The head of the 2 ← 0 band of ²⁰⁸Pb¹H⁻

For the ³Σ⁻ state of ²⁰⁸Pb¹H⁻, with electron spin ignored, let ρ = r/(1.888 Å) > 0 be the scaled bond length and z = 1 − 1/ρ. At rotational quantum number J, in cm⁻¹,

H_J = 4.715(−d²/dρ² + J(J + 1)/ρ²) + V, V = 104800z² − 60000z³ − 82000z⁴ − 79000z⁵ + 500000z⁶.

The constant B = 4.715 belongs to the reduced mass 1.003 u. V was fitted to CCSD(T)/def2-TZVPPD energies from 1.55 to 2.62 Å (rms error 3 cm⁻¹ about its unrounded minimum) and made to keep a single well outside that range; the rounded numbers define H_J.

Its eigenvalues are E(v, J), v = 0, 1, …. The R branch has lines R(J) = E(2, J + 1) − E(0, J). Find a J at which they stop rising and turn back, and prove it. All claims are about this model, not about experiment.

Bounds, including derived ones, are rounded outwards (lower ones down, upper ones up). Widths come from the rounded bounds, not all of which are printed.

An uncertified grid solution has rotational constants B₀ = 4.6394 and B₂ = 4.3369. With m = J + 1 the lines are then near 2632.75 + 8.9763m − 0.3025m², highest at J ≈ 13.8. The centrifugal term −4Dm³, with D = 4.715²/104800 = 0.000212, moves this to 13.0, and the grid's own lines peak at J = 13. A proof needs opposite signs for

R(13) − R(12) = E(2, 14) − E(2, 13) − E(0, 13) + E(0, 12),
R(14) − R(13) = E(2, 15) − E(2, 14) − E(0, 14) + E(0, 13).

Upper bounds alone decide neither. Sharp lower bounds up to v = 2 need a rough one on v = 3. Sturm's theorem gives V ≥ 74200(z + 0.0009)² − 1 on z < 1. This Kratzer potential has the exact levels 74200·1.0009²·(1 − g/n²) − 1, with g = 74200/4.715 = 15737.0095 and n = v + ½ + √(g + (J + ½)²). Hence E(3, 12) ≥ 4652 (n = 129.568472), E(3, 13) ≥ 4763 (n = 129.671548), E(3, 14) ≥ 4882 (n = 129.782459) and E(3, 15) ≥ 5008 (n = 129.901185).

At J = 14, the 3 functions ρ^(145.7 + k) exp(−140ρ), k = 0, 1, 2, have Ritz values θ = 1660.88, 2976.06, 4232.62, rounded up. The residuals (H − θᵢ)φᵢ of the Ritz vectors have the Gram matrix

G ≈ [792.84, −289.62, 146.64; −289.62, 4534.1, −1521.7; 146.64, −1521.7, 9279.7].

The distances to 4882 are d = 3221.1, 1905.9, 649.38. Lehmann's lower bounds are the eigenvalues of the matrix form of Temple's formula,

θᵢδᵢⱼ − Gᵢⱼ/√(dᵢdⱼ) ≈ [1660.63, 0.12, −0.10; 0.12, 2973.68, 1.37; −0.10, 1.37, 4218.33],

namely E(0, 14) ≥ 1660.62, E(1, 14) ≥ 2973.67 and E(2, 14) ≥ 4218.33.

The table's first two rows take their upper bounds from ρ^145.7 to ρ^147.7, times exp(−140ρ), and each later row adds one power at either end. Widths of enclosures are relative to 2B = 9.43, the spacing of lines near the band's origin. Bounds that are not printed are kept to 6 decimals. Lehmann's times leave out optimizing the Kratzer potential and the exponents.

lower bounds | width of E(0, 14) | width of E(2, 14) | R(13) − R(12) | R(14) − R(13) | time
Kratzer | 1110% | 4590% | [−538, 541] | [−536, 538] | 100 ms
Lehmann, 3 functions | 2.8% | 152% | [−15, 16] | [−16, 15] | 20 ms
Lehmann, 5 functions | 0.013% | 145% | [−14, 15] | [−14, 14] | 30 ms
Lehmann, 7 functions | 5.3×10⁻⁵% | 0.24% | [0.358, 0.400] | [−0.317, −0.264] | 30 ms
Lehmann, 9 functions | 2.1×10⁻⁵% | 0.056% | [0.3751, 0.3851] | [−0.295, −0.282] | 30 ms
Lehmann, 11 functions | 1.1×10⁻⁵% | 0.00045% | [0.380322, 0.380420] | [−0.287885, −0.287808] | 40 ms

Both signs are first decided with 7 functions. The last row gives

J | E(0, J) | E(2, J + 1) | R(J)
12 | [1414.322764, 1414.322765] | [4110.892449, 4110.892503] | [2696.569684, 2696.569739]
13 | [1533.101925, 1533.101926] | [4230.051987, 4230.052029] | [2696.950061, 2696.950104]
14 | [1660.700337, 1660.700338] | [4357.362557, 4357.362590] | [2696.662219, 2696.662253]

So the R branch of ²⁰⁸Pb¹H⁻ turns back at J = 13, about 64.2 cm⁻¹ above the band's origin. The rigid estimate 13.8 is 1 line too late, and the corrected one, 13.0, names the right line.

Gaps and ratios use the printed bounds unless stated. Intermediate decimals and uncertified values are each rounded from full precision, but the formula for the lines and both estimates of J use the printed constants.